Ground state of 14 particles with the Riesz repulsion 1/r⁶ in a 3D harmonic trap

14 identical classical particles move in 3 dimensions, each with the energy U = ρ²/2 at distance ρ from the centre. Each of the 91 pairs adds v = 1/r⁶, with r the straight-line distance. Enclose the lowest energy E₀ over all configurations.

Bounds, including the cost of any other n, are rounded outwards (lower ones down, upper ones up). Gaps come from the printed bounds.

The tangent in r² at r = 1.74 gives v ≥ 0.14413 − 0.035705r² (rounded outwards). As Σ_pairs r² ≤ 14 Σρ², each particle is left with U − 0.49987ρ² ≥ 0, and E₀ ≥ 13.11.

The best of 600 numerical descents (point group C2v), with its particles grouped by ρ, and with distances and energies from the unrounded positions:
particles | ρ | nearest r | ΣU | Σv within
1 | 0.014 | 1.397 | 0.0001 | 0
13 | 1.4 to 1.55 | 1.34 to 1.45 | 14.085 | 3.398
Pairs between rows add 1.297. The total, verified and rounded up, gives E₀ ≤ 18.79.

Let K(x, x′) = Σ_m K_m(ρ, ρ′) P_m(cos γ), with Legendre polynomials of the angle γ at the centre. If each K_m is a positive semidefinite form in a few functions of ρ, then Σ_ij K, with i = j included, is a sum of squares. Subtracting it and sharing the one-body terms among the pairs gives E₀ ≥ 91 min [v − 2K(x, x′) + W(x) + W(x′)] with W = [U − K(x, x)]/13. With functions adapted to the trial configuration above, a semidefinite program picks K at sampled positions, and the minimum is then bounded rigorously on small cells, and far out by the growth of U. Its dual, the relaxed optimum, is a pair distribution that no configuration need have. The table gives its (uncertified) particle count and mean ρ in zones cut midway between the rows above. Gaps are relative to 14a|v′(a)| = 11.6, with a = 1.39 the median nearest distance.
functions for m = 0, 1, … | relaxed optimum | lower bound | gap | seconds
3 1 1 | 1.24 at 0.1, 12.76 at 1.24 | 14.13 | 40% | 4.0
4 2 1 1 1 | 0.04 at 0.35, 13.96 at 1.25 | 16.16 | 23% | 4.2
4 2 2 2 1 1 | 1.28 at 0.05, 12.72 at 1.46 | 18.34 | 3.9% | 6.7
5 3 3 2 2 2 1 1 | 1 at 0.01, 13 at 1.46 | 18.53 | 2.2% | 8.3
6 4 3 3 3 2 2 1 1 1 1 | 1 at ≈0, 13 at 1.46 | 18.54 | 2.2% | 7.1

A harmonic costs nothing on a thin shell where its own sum vanishes. On the trial's largest row, the unrounded angles give Σ_ij P_m(cos γ) = 0.003, 0.07, 0.22, 0.06, 3.05, 44.16, 21.3, 4.27, 0.75, 11.47 for m = 1 to 10. Of the best kernel's gap of 0.25 (with shares from unrounded values), 34% is the trial's Σ_ij K, led by m = 5 (17%), m = 3 (8%) and m = 8 (4%). Passing from sampled positions to whole cells loses 11%, and the rest is pairs above the minimum.

The number n of particles with ρ < 0.6875 is 1 in the trial and 1 in the best kernel's relaxed optimum. Once n is fixed, pairs with two, one or no particles there can have separate minima. For n = 1 a new kernel gives 13 × 0.20396 + 78 × 0.20365 ≥ 18.53. One more kernel is made for n = 0 and one for n = 2 to 14 together (21 s in all), and each n takes the best bound from any kernel, the earlier ones included:
n | E, at least
0 | 18.91
1 | 18.54
2 | 18.83
3 | 19.16
4 to 14 | 19.50
Every ground state thus has n = 1, and any other n costs at least 0.04 more. In all, 18.54 ≤ E₀ ≤ 18.79, a gap of 2.2% against the tangent's 49%.